Building a superpotential for a sum of two powers, one function at a time

In the continuum in three dimensions, H = −∇² + V(r) (ħ = 1, mass ½), with V(r) = r^(2/3) − 1/r^(2/3). Bound the lowest level E with ℓ = 0 and with ℓ = 1 by factorizing H. Errors are relative to the kinetic energy.

Bounds are rounded outwards (lower ones down, upper ones up). Errors come from the printed numbers, unless stated otherwise.

For ℓ = 0 and any φ(r), let A = d/dr − 1/r + φ. On reduced radial functions H = A†A + L, where L = V + φ′ + 2φ/r − φ², so E ≥ inf L (Barta), as A†A ≥ 0. If the solution of Au = 0 has a finite norm and energy, it gives the upper bound ⟨L⟩. Maximizing inf L is a convex problem. Of 29 candidate terms, each step adds the one that does best and can be rounded and proved in interval arithmetic, with near ties going to the shorter formula. A few of the others, picked by rank, are compared with it, using unrounded and uncertified optima. The tables give each step's bounds, L at a few radii, and the time to round and prove the lower bound. Errors are measured from the middle of the node count's interval.

1. Alone, r^(1/3) leaves an error of 11%. Using a constant instead would make it 3.6 times as large, and using 1/(5 + r) instead would make it 5.2 times as large. With φ = 0.74r^(1/3), L = 109/(150r^(2/3)) + 0.4524r^(2/3) ≥ 1.146, tightest at r ≈ 1.4. Here u = r exp(−0.555r^(4/3)).
2. Adding r/(25 + r²) removes 90% of the error. That gain would be 99% as large with r e^(−0.2r), 1.8% with 1/(2 + r) and under 1% with 1/r. With φ = 0.53r^(1/3) + 4.04r/(25 + r²), L = 71/(300r^(2/3)) + 0.7191r^(2/3) + 12.12/(25 + r²) − 4.2824r^(4/3)/(25 + r²) − 24.4016r²/(25 + r²)² ≥ 1.219, tightest at r ≈ 0.78 and 2.3. Here u = r (25 + r²)^(−2.02) exp(−0.3975r^(4/3)).
3. Adding r/(1 + r²) removes 37% of the error. That gain would be 84% as large with r e^(−4r²), 2.6% with 1/(1 + r) and under 1% with 1/r. With φ = 0.46r^(1/3) + 4.81r/(25 + r²) + 0.0714r/(1 + r²), L = 11/(150r^(2/3)) + 0.7884r^(2/3) + 0.2142/(1 + r²) − 0.065688r^(4/3)/(1 + r²) + 14.43/(25 + r²) − 4.4252r^(4/3)/(25 + r²) − 0.14789796r²/(1 + r²)² − 0.686868r²/((1 + r²)(25 + r²)) − 32.7561r²/(25 + r²)² ≥ 1.2221, tightest at r ≈ 0.97 and 2.0.
4. Adding r e^(−0.04r²) removes 74% of the error. That gain would be 61% as large with r/√(25 + r²). With φ = 0.46r^(1/3) + 10.2r/(25 + r²) + 0.07r/(1 + r²) − 0.2132r e^(−0.04r²), φ′ = 23/(150r^(2/3)) − 10.2(5 + r)(r − 5)/(25 + r²)² − 0.07(1 + r)(r − 1)/(1 + r²)² + 0.008528(2r² − 25)e^(−0.04r²) and L ≥ 1.226, tightest at r ≈ 0.32, 0.96 and 2.2.

A validated node count gives 1.22736040 < E < 1.22736041, with a kinetic energy near 0.731.
step | lower | error | upper | error | L(0.2) | L(0.83) | L(1.5) | L(2.4) | L(4) | time
1 | 1.146 | 11% | 1.2306 | 0.44% | 2.280 | 1.222 | 1.147 | 1.216 | 1.428 | 7 ms
2 | 1.219 | 1.1% | 1.22755 | 0.026% | 1.4004 | 1.2194 | 1.2239 | 1.2192 | 1.3061 | 20 ms
3 | 1.2221 | 0.72% | 1.22772 | 0.049% | 1.2296 | 1.2224 | 1.2228 | 1.2244 | 1.3347 | 50 ms
4 | 1.226 | 0.19% | 1.2273640 | 0.00049% | 1.2327 | 1.2263 | 1.2271 | 1.2263 | 1.2428 | 80 ms

Refitting without one term multiplies the final unrounded error by ∞ (r^(1/3)), 7.3 (r/(25 + r²)), 4.6 (r/(1 + r²)) and 4.2 (r e^(−0.04r²)). At step 4 the dual optimum (uncertified), the lowest-energy distribution that these terms can't rule out, puts probabilities 0.049, 0.423, 0.523 and 0.005 at r ≈ 0.315, 0.968, 2.22 and 6.43. Its ⟨r⟩ ≈ 1.62 and ⟨V⟩ ≈ 0.497 compare with the true 1.62 and 0.497.

For ℓ = 1, L = V + φ′ + 4φ/r − φ².

1. Alone, r^(1/3) leaves an error of 9.2%. Using a constant instead would make it 2.7 times as large, and using 1/(10 + r) instead would make it 3.6 times as large. With φ = 0.66r^(1/3), L = 1.86/r^(2/3) + 0.5644r^(2/3) ≥ 2.049, tightest at r ≈ 2.4. Here u = r² exp(−0.495r^(4/3)).
2. Adding r e^(−0.1r) removes 96% of the error. That gain would be 98% as large with r/√(25 + r²). With φ = 0.33r^(1/3) + 0.2209r e^(−0.1r), L = 0.43/r^(2/3) + 0.8911r^(2/3) + 1.1045e^(−0.1r) − 0.02209r e^(−0.1r) − 0.145794r^(4/3) e^(−0.1r) − 0.04879681r²e^(−0.2r) ≥ 2.121, tightest at r ≈ 1.5 and 3.1. Here u = r² exp(−0.2475r^(4/3) + 22.09e^(−0.1r) + 2.209r e^(−0.1r)).
3. Adding r/√(25 + r²) removes 59% of the error. That gain would be 43% as large with r e^(−0.04r²). With φ = 0.266r^(1/3) + 0.606r e^(−0.1r) − 1.482r/√(25 + r²), φ′ = 133/(1500r^(2/3)) + 0.0606(10 − r)e^(−0.1r) − 37.05/(25 + r²)^(3/2) and L ≥ 2.1229, tightest at r ≈ 0.89 and 2.9.

A validated node count gives 2.1241935 < E < 2.1241936, with a kinetic energy near 0.816.
step | lower | error | upper | error | L(0.7) | L(1.7) | L(2.5) | L(3.6) | L(6) | time
1 | 2.049 | 9.2% | 2.1293 | 0.63% | 2.804 | 2.110 | 2.049 | 2.118 | 2.427 | 10 ms
2 | 2.121 | 0.39% | 2.124263 | 0.0085% | 2.1581 | 2.1214 | 2.1218 | 2.1222 | 2.2045 | 30 ms
3 | 2.1229 | 0.16% | 31.5 | 3600% | 2.1239 | 2.1235 | 2.1230 | 2.1235 | 2.1783 | 70 ms

At step 3 the dual optimum (uncertified), the lowest-energy distribution that these terms can't rule out, puts probabilities 0.126 and 0.874 at r ≈ 0.888 and 2.87. Its ⟨r⟩ ≈ 2.62 and ⟨V⟩ ≈ 1.31 compare with the true 2.63 and 1.31.

These factorizations alone put the excitation energy between 0.8955 and 0.8983.